The spin of five strongly repelling electrons on a seven-site cluster with 11 bonds

The seven sites have one orbital each, and the 11 bonds are 1–2–3–4–5–6, 1–6, 2–5, 3–5, 3–6, 4–7 and 5–7. The Hamiltonian is H = −Σ tᵢⱼhᵢⱼ + U Σ nᵢ↑nᵢ↓, where hᵢⱼ = Σσ (c†ᵢσ cⱼσ + h.c.) hops along a bond. The hopping tᵢⱼ is 0.5 on 2–3 and 3–6, and 1 on the other bonds.

This finite Hubbard model holds five electrons, and E(S) is its lowest energy with total spin S. Which spin does the ground state have at large U, and from which U on can that be proved?

Each U that suffices for the proof is rounded up, as are bounds marked ≤. Ratios come from the printed numbers.

The one-electron levels are −3.1210, −1.2789, 0 (twice), 0.6683, 1.5380 and 2.1936. The fully polarized state fills the lowest five, for an energy of −3.7316 at any U. Let T be the hopping, P project on states with no doubly occupied site, and Q = 1 − P. At U = ∞ only PTP is left.

S | multiplets in P | in Q | lowest of T | lowest of PTP
1/2 | 105 | 385 | −8.7998 | −4.2770
3/2 | 84 | 140 | −7.5209 | −4.3181
5/2 | 21 | 0 | −3.7316 | −3.7316

The quartet wins at U = ∞, and since that state feels no repulsion, its energy E* ≈ −4.3181 is an upper bound at every U. For another spin, let γ be the height of PTP above E*, and κ the depth of T below E*, so that Q(H − E*)Q ≥ U − κ. With B = QTP, the Schur complement shows that this spin lies above E* once U > κ + ‖B(PTP − E*)⁻¹B†‖, and more crudely once U > κ + ‖B‖²/γ. For S = 1/2 the crude value is about 4.4817 + 19.791/0.0411. Keeping all of QHQ gives the exact U at which the spin passes E*. Each value is rounded up and verified (0.1 s in all), and covers every larger U. S = 5/2 has no states in Q, and stays above E*.

S | κ | γ | ‖B‖² | U that suffices: crude | with the resolvent | with all of QHQ
1/2 | 4.4817 | 0.0411 | 19.791 | 487 | 303 | 297

So the ground state is a quartet for every U ≥ 297. The crude test asks for 1.64 times that, and the resolvent for 1.02 times. The quartet's own energy is lower at finite U, and an upper bound found at one U holds for all smaller U. Using it in place of E* extends the proof a step at a time.

from U | E(3/2) ≤ | first other spin to reach it | proved down to U
297 | −4.3567 | 1/2 | 153
153 | −4.3929 | 1/2 | 105
105 | −4.4268 | 1/2 | 80.9
80.9 | −4.4587 | 1/2 | 66.7
66.7 | −4.4882 | 1/2 | 57.3
57.3 | −4.5155 | 1/2 | 50.7
50.7 | −4.5406 | 1/2 | 45.8
45.8 | −4.5638 | 1/2 | 42.1

Together these prove S = 3/2 for all U ≥ 42.1, where we stop. Uncertified values of E(S) − E*, for the spins that depend on U, are:

U | S = 1/2 | S = 3/2
10 | −1.168 | −0.980
20 | −0.578 | −0.539
50 | −0.201 | −0.226
100 | −0.080 | −0.114
200 | −0.020 | −0.057
500 | 0.017 | −0.023
1000 | 0.029 | −0.012

Other electron numbers N < 7 go the same way.

N | E* | other S | κ | γ | ‖B‖² | U with the resolvent | with all of QHQ
2 | −4.9902 (S = 0) | 1 | −0.5903 | 0.5903 | 0.00 | 0 | 0
3 | −5.5881 (S = 1/2) | 3/2 | −1.1882 | 1.1882 | 0.00 | 0 | 0
4 | −5.3792 (S = 0) | 1 | 2.1417 | 0.1858 | 14.56 | 55.7 | 50
4 | the same | 2 | −0.9793 | 0.9793 | 0.00 | 0 | 0
6 | −2.7595 (S = 1) | 0 | 6.0403 | 0.0985 | 21.35 | 204 | 196
6 | the same | 2 | 4.0931 | 0.0917 | 14.14 | 141 | 136
6 | the same | 3 | −0.5659 | 0.5659 | 0.00 | 0 | 0